Casimir bounds for Fe₁₂ as a 12-site fragment of the face-centred cubic lattice

Sites 1, 2, 3, 6, 7, 12 are Fe³⁺ (s = 5/2); sites 4, 5, 8, 9, 10, 11 are Fe²⁺ (s = 2). H = Σ J Sᵢ·Sⱼ over 21 bonds (model values, cm⁻¹):
J = 20 on 2–4, 2–8, 5–6, 6–9, 10–12, 11–12
J = 10 on 1–3, 1–7, 3–7
J = 6 on 1–4, 1–8, 3–5, 3–9, 7–10, 7–11
J = 4 on 4–5, 4–8, 5–9, 8–10, 9–11, 10–11
Bound E₀, the lowest of its 7.3×10⁸ energies, by splitting H into solvable pieces.

Bounds are rounded outwards (lower ones down, upper ones up). Gaps, the slack and its shares come from the printed numbers.

If H is a sum of pieces, E₀ is at least the sum of their lowest eigenvalues. S(A) sums the spins on the sites A, so S(A)² = Σ s(s+1) + 2Σ Sᵢ·Sⱼ. Two such spins of sizes a and b, coupled to c (written a ⊗ b → c), have S(A)·S(B) = [c(c+1) − a(a+1) − b(b+1)]/2. Images are under the 6 symmetries generated by (1 3)(2 6)(4 5)(8 9)(10 11) and (3 7)(4 8)(5 10)(6 12)(9 11).

Minimizing each bond, E₀ ≥ −3×10×(5/2)×(5/2 + 1) − 6×6×2×(5/2 + 1) − 6×20×2×(5/2 + 1) − 6×4×2×(2 + 1) = −1498.5. That would need S₁·S(3,4,7,8) = −2×8.75 − 2×7 = −31.5, below its minimum −25.

A star is a site with some of its neighbours. A linear program shares the couplings among stars:
  5 S₁·S(3,4,7,8) ≥ −5×(5/2)×(9 + 1) = −125; likewise S₃·S(1,5,7,9) and S₇·S(1,3,10,11)
  S₄·S(1,2,5,8) ≥ −2×(9 + 1) = −20 [6 images]
  S₄·S(2,5,8) ≥ −2×(13/2 + 1) = −15 [6 images]
  18 S₂·S(4,8) ≥ −18×(5/2)×(4 + 1) = −225; likewise S₆·S(5,9) and S₁₂·S(10,11)
Pairs in several pieces get their full J: 2×5 = 10 on 1–3; 5 + 1 = 6 on 1–4; 18 + 2×1 = 20 on 2–4; 4×1 = 4 on 4–5, 4–8 (and pairs equivalent by symmetry). So E₀ ≥ −3×125 − 6×20 − 6×15 − 3×225 = −1260. No weights do better: ⟨Sᵢ·Sⱼ⟩ = −7.5 on 1–3, 1–7, 3–7; −5 on 1–4, 1–8, 3–5, 3–9, 7–10, 7–11; −6.25 on 2–4, 2–8, 5–6, 6–9, 10–12, 11–12; −4.75 on 4–5, 8–10, 9–11; −4 on 4–8, 5–9, 10–11 obeys all such inequalities at this energy. But it makes S(1,3,7)² = 26.25 + 2×(−3×7.5) = −18.75, below its minimum 0.75.

Adding triangles:
  2 S₄·S(1,2,5) ≥ −2×2×(7 + 1) = −32 [6 images]
  5 S(1,3,7)² ≥ 5×(1/2)×(3/2) = 3.75
  10 S₂·S(4,8) ≥ −10×(5/2)×(4 + 1) = −125; likewise S₆·S(5,9) and S₁₂·S(10,11)
  2 S(2,4,8)² ≥ 2×(1/2)×(3/2) = 1.5; likewise S(5,6,9)² and S(10,11,12)²
  4 S₄·S(1,2) ≥ −4×2×(5 + 1) = −48; likewise S₅·S(3,6), S₈·S(1,2), S₉·S(3,6), S₁₀·S(7,12) and S₁₁·S(7,12)
Pairs in several pieces get their full J: 4 + 2 = 6 on 1–4; 10 + 2×4 + 2 = 20 on 2–4; 2×2 = 4 on 4–5 (and pairs equivalent by symmetry). Subtract the squares' s(s+1) terms, 12×6 + 21×8.75 = 255.75. So E₀ ≥ −6×32 + 3.75 − 3×125 + 3×1.5 − 6×48 − 255.75 = −1102.5. Bicliques such as S(1,2)·S(4,8) gain nothing.

S(A)², S(B)² and S(A)·S(B) commute, so mixed pieces are solvable too, bonded or not:
  −0.6 S(1,3,7)·S(2,4,8) + 0.6 S(1,3,7)² + 0.1 S(2,4,8)² is least at 5/2 ⊗ 13/2 → 9: −0.6×16.25 + 0.6×8.75 + 0.1×48.75 = 0.375 [3 images]
  2.2 S₁·S(3,4,7,8) + 0.4 S(3,4,7,8)² is least at 5/2 ⊗ 6 → 7/2: 2.2×(−17.5) + 0.4×42 = −21.7 [3 images]
  −0.8 S₄·S(3,5,6,7) + 0.3 S(3,5,6,7)² is least at 2 ⊗ 5/2 → 9/2: −0.8×5 + 0.3×8.75 = −1.375 [6 images]
  S(1,2)·S(4,8) − 1.1 S(1,2)² is least at 5 ⊗ 4 → 1: (−24) − 1.1×30 = −57 [3 images]
  2.8 S₄·S(1,2,5) + 0.4 S(1,2,5)² is least at 2 ⊗ 7 → 5: 2.8×(−16) + 0.4×56 = −22.4 [6 images]
  15.4 S₂·S(4,8) + 1.5 S(4,8)² is least at 5/2 ⊗ 4 → 3/2: 15.4×(−12.5) + 1.5×20 = −162.5 [3 images]
  −0.2 S₁·S₅ ≥ −0.2×(5/2)×2 = −1; likewise S₁·S₁₀, S₃·S₄, S₃·S₁₁, S₇·S₈ and S₇·S₉
Pairs in several pieces get their full J: 2×0.8 + 2×0.6 − 0.6 − 2.2 = 0 on 1–2; 2×2.2 + 3×1.2 + 0.8 + 2×0.6 = 10 on 1–3; 2.8 + 2.2 + 1 + 0.6 − 0.6 = 6 on 1–4; 2×0.8 − 0.2 − 0.6 − 0.8 = 0 on 1–5; 0.6 − 0.6 = 0 on 1–6; 0.8 + 0.6 − 0.6 − 0.8 = 0 on 1–9; 15.4 + 2.8 + 1 + 0.6 + 0.2 = 20 on 2–4; 0.8 − 0.8 = 0 on 2–5; 2×2.8 − 2×0.8 = 4 on 4–5; 3 + 0.8 + 0.2 = 4 on 4–8 (and pairs equivalent by symmetry). Subtract the squares' s(s+1) terms, 11.7×8.75 + 16.2×6 = 199.575. So E₀ ≥ 3×0.375 − 3×21.7 − 6×1.375 − 3×57 − 6×22.4 − 3×162.5 − 6×1 − 199.575 = −1070.7.

Any state's mean energy bounds E₀ from above. A collinear state with 3, 4, 6, 8, 10, 11 down frustrates 1–7, 4–8, 5–9, 8–10, 10–11 and gives −6×100 − 2×62.5 − 6×30 − 2×16 + 4×16 + 62.5 = −810.5. In a coupled state Sᵢ acts as gᵢS(A) (projection theorem), with g = 1 at first. Joining A to B adds the energy K times the product S(A)·S(B), where K = Σ J gᵢgⱼ over the bonds between them:
  Align S(4,8) to 4: g = 1/2, inner bonds 4×4 = 16.
  Align S(5,9) to 4: g = 1/2, inner bonds 4×4 = 16.
  Align S(10,11) to 4: g = 1/2, inner bonds 4×4 = 16.
  S(5,9) with S₆, 4 ⊗ 5/2 → 3/2: product (3.75 − 20 − 8.75)/2 = −12.5, K = 2×20×(1/2) = 20, energy −250; g scales by (20 − 12.5)/3.75 = 2 and −1.
  S₂ with S(4,8), 5/2 ⊗ 4 → 3/2: product (3.75 − 8.75 − 20)/2 = −12.5, K = 2×20×(1/2) = 20, energy −250; g scales by (8.75 − 12.5)/3.75 = −1 and 2.
  S₁ with S(2,4,8), 5/2 ⊗ 3/2 → 1: product (2 − 8.75 − 3.75)/2 = −5.25, K = 2×6 = 12, energy −63; g scales by (8.75 − 5.25)/2 = 7/4 and −3/4.
  S₃ with S(5,6,9), 5/2 ⊗ 3/2 → 1: product (2 − 8.75 − 3.75)/2 = −5.25, K = 2×6 = 12, energy −63; g scales by (8.75 − 5.25)/2 = 7/4 and −3/4.
  S(1,2,4,8) with S(3,5,6,9), 1 ⊗ 1 → 1: product (2 − 2 − 2)/2 = −1, K = 10×(7/4)×(7/4) + 4×(−3/4)×(−3/4) = 32.875, energy −32.875; g scales by 1/2 and 1/2.
  S(10,11) with S₁₂, 4 ⊗ 5/2 → 3/2: product (3.75 − 20 − 8.75)/2 = −12.5, K = 2×20×(1/2) = 20, energy −250; g scales by (20 − 12.5)/3.75 = 2 and −1.
  S(1…6,8,9) with S(10,11,12), 1 ⊗ 3/2 → 5/2: product (8.75 − 2 − 3.75)/2 = 1.5, K = 2×4×(−3/8) = −3, energy −4.5; g scales by (2 + 1.5)/8.75 = 2/5 and 3/5.
  S(1…6,8…12) with S₇, 5/2 ⊗ 5/2 → 0: product (0 − 8.75 − 8.75)/2 = −8.75, K = 2×10×(7/20) + 2×6×(3/5) = 14.2, energy −124.25.
So E₀ ≤ 3×16 − 3×250 − 2×63 − 32.875 − 4.5 − 124.25 = −989.625, with S = 0.

method | certified E₀ | relative gap to −1023.5
21 bonds | ≥ −1498.5 | 46%
+ 102 stars | ≥ −1260.0 | 23%
+ 7 triangles | ≥ −1102.5 | 7.7%
+ 6 bicliques | ≥ −1102.5 | 7.7%
30 pieces as above | ≥ −1070.7 | 4.6%
best mixed pieces found on pairs, ≤ 6 connected sites, stars or bicliques (0.3 s) | ≥ −1067.4 | 4.3%
SDP, ⟨O†O⟩ ≥ 0 for O linear in the spins (14 moments, <0.1 s) | ≥ −1233.4 | 21%
SDP, O quadratic (408 moments, 0.5 s) | ≥ −1029.9 | 0.63%
collinear | ≤ −810.5 | 21%
coupled | ≤ −989.6 | 3.3%
matrix-product state (80 multiplets kept, S = 0, 3 s) | ≤ −1023.5 | 0

Uncertified ⟨Sᵢ·Sⱼ⟩, averaged over images, in the matrix-product state (coupled state in brackets): −3.72 (−3.06) on 1–3, −5.31 (−5.25) on 1–4, −6.17 (−6.25) on 2–4, −2.33 (−0.56) on 4–5, 3.92 (4.00) on 4–8. The last split's slack, −1023.5 + 1070.7 = 47.2, divides among its pieces by how far their means in that state (from unrounded correlations) exceed their minima:
piece | mean | minimum | share with images
−0.6 S(1,3,7)·S(2,4,8) + 0.6 S(1,3,7)² + 0.1 S(2,4,8)² | 3.5 | 0.375 | 20%
2.8 S₄·S(1,2,5) + 0.4 S(1,2,5)² | −20.84 | −22.4 | 20%
−0.8 S₄·S(3,5,6,7) + 0.3 S(3,5,6,7)² | 0.08 | −1.375 | 18%
15.4 S₂·S(4,8) + 1.5 S(4,8)² | −160.15 | −162.5 | 15%
S(1,2)·S(4,8) − 1.1 S(1,2)² | −54.75 | −57 | 14%
2.2 S₁·S(3,4,7,8) + 0.4 S(3,4,7,8)² | −20.72 | −21.7 | 6%
−0.2 S₁·S₅ | −0.52 | −1 | 6%
Rounding makes the shares total 99%.